Antiferromagnetic spin-1 bosons on the chain of linked squares at filling 1

Each site of the infinite chain of linked squares (rings ABAB, each joined to the next by a link between A sites) holds any number of spin-1 bosons, with Cartesian components a, b, c, total number n and total spin S. An A site (1/2 of all) has 2 ring bonds and 1 link bond, and a B site has 2 ring bonds.
H = −Σ_ring K_ij − ¼ Σ_link K_ij + Σ u_i, with K_ij = a_i†a_j + b_i†b_j + c_i†c_j + h.c. and u = (5/2)n(n − 1) + (5/4)(S² − 2n).
Bound e, the lowest energy per site at mean density ⟨n⟩ = 1.

Bounds and percentage ranges are rounded outwards (lower ends down, upper ends up). Gaps and other percentages come from the printed numbers.

Anderson's bound writes H as a sum of overlapping cluster Hamiltonians h, each at least its lowest level. Single bonds need no chemical potential here. Each h conserves N = Σ n, so small N can be diagonalized (levels at or near the minimum are rounded down, to certified floors). For the tail of large N, h is bounded by a sum of one-site floors, since ±K_ij ≤ n_i + n_j, and S² ≥ 0 gives u ≥ −5n + (5/2)n².
A ring bond, from A to B, has h = −K₁₂ + (4/9)u₁ + ½u₂. For N = 0…4 the lowest levels are 0, −1, −2.0001, −1.585, −1.326. For whole n the floor is (10/9)n² − (29/9)n ≥ 3n − 26/3 on A and 1.25n² − 3.5n ≥ 3n − 8.25 on B, so h ≥ 3N − 203/12, which is at least −1.9167 from N = 5 on.
A link bond has h = −¼K₁₂ + (1/9)(u₁ + u₂). For N = 0…4 the lowest levels are 0, −0.25, −0.5001, −0.406, −0.348. For whole n the floor is (5/18)n² − (29/36)n ≥ 0.6n − 103/60 on each end, so h ≥ 0.6N − 103/30, which is at least −0.4334 from N = 5 on.
So e ≥ −2.0001 + 1/4 × (−0.5001) ≥ −2.126.

Trial states bound e from above. The best Gutzwiller product of one-site states that was found has probabilities P(0), P(1), … ≈ 0.248, 0.504, 0.237, 0.011, <0.001, … with a condensate amplitude of 0.83 on A, and 0.257, 0.506, 0.228, 0.009, <0.001, … with a condensate amplitude of 0.82 on B. From its unrounded amplitudes, on-site energy 0.2911 and hopping −1.448 give e ≤ −1.156. Products of clusters of 2 sites, holding 1/2 of the ring bonds, give −1.254. Matrix-product states of bond dimension 2, 4 and 8 give −1.246, −1.369 and −1.427.

In the table, a cluster's bonds first have equal weights within a class, each with its share of its ends. Then each u, n and bond gets its own weight. The chemical potential is optimized for every entry. Sectors up to the listed N (lower for a row's smaller clusters) are certified one by one, on symmetric states, which hold the lowest level by Perron–Frobenius. A star is all the bonds at one site. An asterisk means that the tail's floor is reached, so a higher N could do better. Gaps from the reweighted bounds to −1.427 are relative to T = 1.62, the size of the hopping energy in the matrix-product state.
clusters | sites | N ≤ | states in the largest sector | e ≥ (equal) | e ≥ (reweighted) | gap | seconds
bonds | 2, 2 | 11 | 4368 | −2.126 | −2.126 | 43% | 1
pairs of adjacent bonds of one class + link bonds | 3, 3, 2 | 8 | 6582 | −1.679 | −1.668 | 15% | 3
stars | 4, 3 | 10 | 181974 | −1.678* | −1.621* | 12% | 57
4-rings + link bonds | 4, 2 | 10 | 93858 | −1.652 | −1.646 | 14% | 20

For the stars, leaving the weights of n, of u or of the bonds unoptimized gives −1.623, −1.624 or −1.623. With all weights free, also making equivalent sites agree on every P(n) up to n = 4 gives −1.612. Thus −1.612 ≤ e ≤ −1.427, and the Gutzwiller bound is too high by 16% to 29% of T.

With the hopping scaled by s, using reweighted pairs of adjacent bonds of one class + link bonds:
s | e ≥ | Gutzwiller e ≤
1/4 | −0.385 | −0.235
1/2 | −0.792 | −0.505
3/4 | −1.221 | −0.812
5/4 | −2.129 | −1.534
3/2 | −2.602 | −1.940
2 | −3.573 | −2.812
As e is concave in s, the true hopping energy at s = 1 is at least (−3.573 + 1.427)/1 = −2.146 and at most (−1.427 + 0.385)/0.75 < −1.389.